Seven quantum particles joined as a network of 10 bonds: bounds from springs

Seven distinguishable particles of mass 1 move in the two-dimensional continuum at zero total momentum. They are bonded along 12, 13, 14, 15, 16, 23, 34, 36, 45, 67, and H = Σpᵢ²/2mᵢ + Σ_bonds v(r), with ħ = 1. Bound the ground-state energy E for v = ln r and v = r⁴.

Bounds are rounded outwards (lower ones down, upper ones up), and the constants in their formulas in the safe direction. Percentages come from the printed numbers.

If the kinetic energy is at least Σap², with each p conjugate to its bond, then E is at least the sum of the lowest levels e(a) of ap² + v. The naive split divides each particle's 1/2m equally among its bonds. Any springs kr²/2 on the bonds give a split that wastes nothing: if their ground state has ⟨r²⟩ = D on a bond, then a = kD²/2 and p = Σₗ⟨rₗ·r⟩pₗ/⟨r²⟩ (optimized Hall–Post). In the tables D, a and e are rounded down in turn, and sums count each bond of a row. For k = 1 the normal modes' z = ω² solve z⁶ − 20z⁵ + 156z⁴ − 600z³ + 1181z² − 1100z + 364 = 0, and are 0.708, 1.62, 2.82, 3.51, 5.28, 6.06, so Σω = ΣD ≈ 10.43.
bonds | naive a | D | a
12 | 1/10 + 1/4 = 7/20 | 1.04647 | 0.54754
13 | 1/10 + 1/8 = 9/40 | 0.86788 | 0.37660
14 | 1/10 + 1/6 = 4/15 | 0.93757 | 0.43951
15 | 1/10 + 1/4 = 7/20 | 1.05517 | 0.55669
16 | 1/10 + 1/6 = 4/15 | 1.00620 | 0.50621
23 | 1/4 + 1/8 = 3/8 | 1.06415 | 0.56620
34 | 1/8 + 1/6 = 7/24 | 1.00289 | 0.50289
36 | 1/8 + 1/6 = 7/24 | 1.02644 | 0.52678
45 | 1/6 + 1/4 = 5/12 | 1.09744 | 0.60218
67 | 1/6 + 1/2 = 2/3 | 1.32335 | 0.87562

For v = ln r, scaling gives e(a) ≥ 0.526508 + (ln a)/2. The best springs obey k ∝ 1/D, solved by iteration (0.06 s) and rounded.
bond | naive e | e at k = 1 | tuned k | D | a | e
12 | 0.0015 | 0.2253 | 0.79 | 1.1665 | 0.5374 | 0.2160
13 | −0.2194 | 0.0382 | 1 | 0.9209 | 0.4240 | 0.0974
14 | −0.1344 | 0.1154 | 0.91 | 1.0104 | 0.4645 | 0.1431
15 | 0.0015 | 0.2336 | 0.77 | 1.1911 | 0.5462 | 0.2241
16 | −0.1344 | 0.1861 | 0.83 | 1.1109 | 0.5121 | 0.1918
23 | 0.0360 | 0.2421 | 0.77 | 1.1910 | 0.5461 | 0.2240
34 | −0.0896 | 0.1828 | 0.85 | 1.0829 | 0.4983 | 0.1782
36 | −0.0896 | 0.2060 | 0.81 | 1.1369 | 0.5234 | 0.2028
45 | 0.0887 | 0.2729 | 0.74 | 1.2490 | 0.5772 | 0.2517
67 | 0.3237 | 0.4600 | 0.5 | 1.8385 | 0.8450 | 0.4422
Summing over bonds gives E ≥ −0.2160 (naive), 2.1624 (k = 1) and 2.1713 (tuned k). Parabolas α + 1.18 kr²/2 that touch v lie above it, so envelope theory gives Σα + Σω ≤ −4.6242 + 9.2035 × √1.18, and E ≤ 5.3734. A Gaussian with variances sD has ⟨H⟩ ≤ 2.3009/s + 5 ln s + 1.3679, so E ≤ 2.4873 at s = 0.46. Write it as exp(−ρ²/4s). Any function of this hyperradius ρ sees at most −0.76697∇² + 10 ln ρ − 10.628 in 12 dimensions, the operator that reproduces those terms, so E ≤ 2.4197.
Thus 2.1713 ≤ E ≤ 2.4197. Relative to ⟨T⟩ = 5, the three splits fall short by 53%, 5.1% and 5.0%, and the envelope misses by 59%. Tuning the springs closes 3% of the gap left at k = 1.

For v = r⁴, scaling gives e(a) ≥ 2.34482 a^(2/3). The best springs obey k ∝ D, solved by iteration (0.07 s) and rounded.
bond | naive e | e at k = 1 | tuned k | D | a | e
12 | 1.164 | 1.56935 | 0.86 | 1.13663 | 0.55552 | 1.58456
13 | 0.867 | 1.22282 | 0.73 | 0.97175 | 0.34466 | 1.15266
14 | 0.971 | 1.35546 | 0.78 | 1.04009 | 0.42189 | 1.31899
15 | 1.164 | 1.58678 | 0.86 | 1.14256 | 0.56134 | 1.59561
16 | 0.971 | 1.48934 | 0.83 | 1.10337 | 0.50523 | 1.48742
23 | 1.219 | 1.60480 | 0.87 | 1.15299 | 0.57828 | 1.62755
34 | 1.031 | 1.48283 | 0.83 | 1.10782 | 0.50931 | 1.49542
36 | 1.031 | 1.52942 | 0.84 | 1.12311 | 0.52977 | 1.53520
45 | 1.308 | 1.67209 | 0.89 | 1.17890 | 0.61846 | 1.70209
67 | 1.789 | 2.14611 | 1 | 1.33128 | 0.88615 | 2.16328
Summing over bonds gives E ≥ 11.515 (naive), 15.65900 (k = 1) and 15.66278 (tuned k). Parabolas α + 3.05 kr²/2 that touch v lie below it, so envelope theory gives Σα + Σω ≥ −4.217 + 9.643 × √3.05, and E ≥ 12.623. A Gaussian with variances sD has ⟨H⟩ ≤ 2.4108/s + 102.57 s², so E ≤ 15.906 at s = 0.227. Functions of its hyperradius see at most −0.80360∇² + 0.61054 ρ⁴ in 12 dimensions, so E ≤ 15.832.
Thus 15.66278 ≤ E ≤ 15.832. Relative to the best upper bound, the three splits fall short by 27%, 1.1% and 1.1%, and the envelope misses by 20%. Tuning the springs closes 2% of the gap left at k = 1.